Bazley's bounds for two particles on a sphere around a magnetic monopole, with softened dipolar repulsion

Two charged particles on a sphere that is pierced evenly by four flux quanta have H = ½(π₁² + π₂²) + V, with V = 50/(1 + r³) along the chord r, for unit radius. The π are kinetic momenta, every Landau level is kept, and there is no Zeeman term. E is the second level with total angular momentum 0, whose states are spatially symmetric.

Bounds are rounded outwards (lower ones down, upper ones up). Gaps come from the printed numbers.

Write the state as f(r) times the free state in the lowest Landau level. On f, H = 2 + K + V, and means ⟨…⟩ have the weight r⁹ on [0, 2]. Here Krᵏ = ¼k(k + 10) rᵏ − k(k + 8) rᵏ⁻², so Kr² = −20 + 6r² and Kr⁴ = −48r² + 14r⁴. ⟨Krᵏ⟩ = 0 and ⟨r⟩ = 20/11 give ⟨r²⟩ = 10/3, ⟨r³⟩ = 80/13, ⟨r⁴⟩ = 80/7, ⟨r⁵⟩ = 64/3, ⟨r⁶⟩ = 40, ⟨r⁷⟩ = 1280/17, ⟨r⁸⟩ = 1280/9, ⟨r⁹⟩ = 5120/19 and ⟨r¹¹⟩ = 20480/21.

K has eigenfunctions f₀ = 1, f₁ = 1 − (3/10)r² and f₂ = 1 − (7/10)r² + (7/60)r⁴, at 0, 6 and 14, and ⟨f₁²⟩ = ⟨1 − (3/5)r² + (9/100)r⁴⟩ = 1 − 2 + 36/35 = 1/35 and ⟨f₂²⟩ = ⟨1 − (7/5)r² + (217/300)r⁴ − (49/300)r⁶ + (49/3600)r⁸⟩ = 1 − 14/3 + 124/15 − 98/15 + 784/405 = 1/405. If P projects on the first n, Schwarz's inequality gives Bazley's V ≥ P(PV⁻¹P)⁻¹P. K plus this smaller operator is an n × n matrix with all other levels untouched, so its levels are lower bounds. V⁻¹ = (1 + r³)/50 needs
⟨f₀|1 + r³|f₀⟩ = ⟨1 + r³⟩ = 1 + 80/13 = 93/13
⟨f₀|1 + r³|f₁⟩ = ⟨1 − (3/10)r² + r³ − (3/10)r⁵⟩ = 1 − 1 + 80/13 − 32/5 = −16/65
⟨f₁|1 + r³|f₁⟩ = ⟨1 − (3/5)r² + r³ + (9/100)r⁴ − (3/5)r⁵ + (9/100)r⁷⟩ = 1229/7735
⟨f₀|1 + r³|f₂⟩ = ⟨1 − (7/10)r² + r³ + (7/60)r⁴ − (7/10)r⁵ + (7/60)r⁷⟩ = 16/3315
⟨f₁|1 + r³|f₂⟩ = ⟨1 − r² + r³ + (49/150)r⁴ − r⁵ − (7/200)r⁶ + (49/150)r⁷ − (7/200)r⁹⟩ = −944/62985
⟨f₂|1 + r³|f₂⟩ = ⟨1 − (7/5)r² + r³ + (217/300)r⁴ − (7/5)r⁵ − (49/300)r⁶ + (217/300)r⁷ + (49/3600)r⁸ − (49/300)r⁹ + (49/3600)r¹¹⟩ = 21143/1700595.
Normalized, V⁻¹ ≈ [[0.1431, −0.02913, 0.001943], [−0.02913, 0.1112, −0.03569], [0.001943, −0.03569, 0.1007]], which is inverted before rounding.
For n = 2, inverting and adding K gives [[7.383, 1.933], [1.933, 15.497]], with second eigenvalue 11.44 + √(4.057² + 1.933²) ≈ 15.934. Merging all its eigenvalues, 6.946 and 15.934, with the untouched 14, 24, … leaves E − 2 ≥ 14.000.
For n = 3, inverting and adding K gives [[7.416, 2.140, 0.615], [2.140, 16.762, 3.773], [0.615, 3.773, 25.255]], with second eigenvalue 15.704 < 24, so E − 2 ≥ 15.703.

Rayleigh–Ritz in the same functions gives upper bounds. Here are the bounds on E − 2, with gaps relative to V's shift of this level, about 9.72.
n | lower | upper | gap
2 | 14.000 | 17.396 | 35%
3 | 15.703 | 15.739 | 0.37%
4 | 15.7161 | 15.7173 | 0.012%
8 | 15.716791732 | 15.716791748 | 1.6×10⁻⁷%
16 | 15.71679174439 | 15.71679174441 | 2.1×10⁻¹⁰%
Altogether 17.71679174439 ≤ E ≤ 17.71679174441.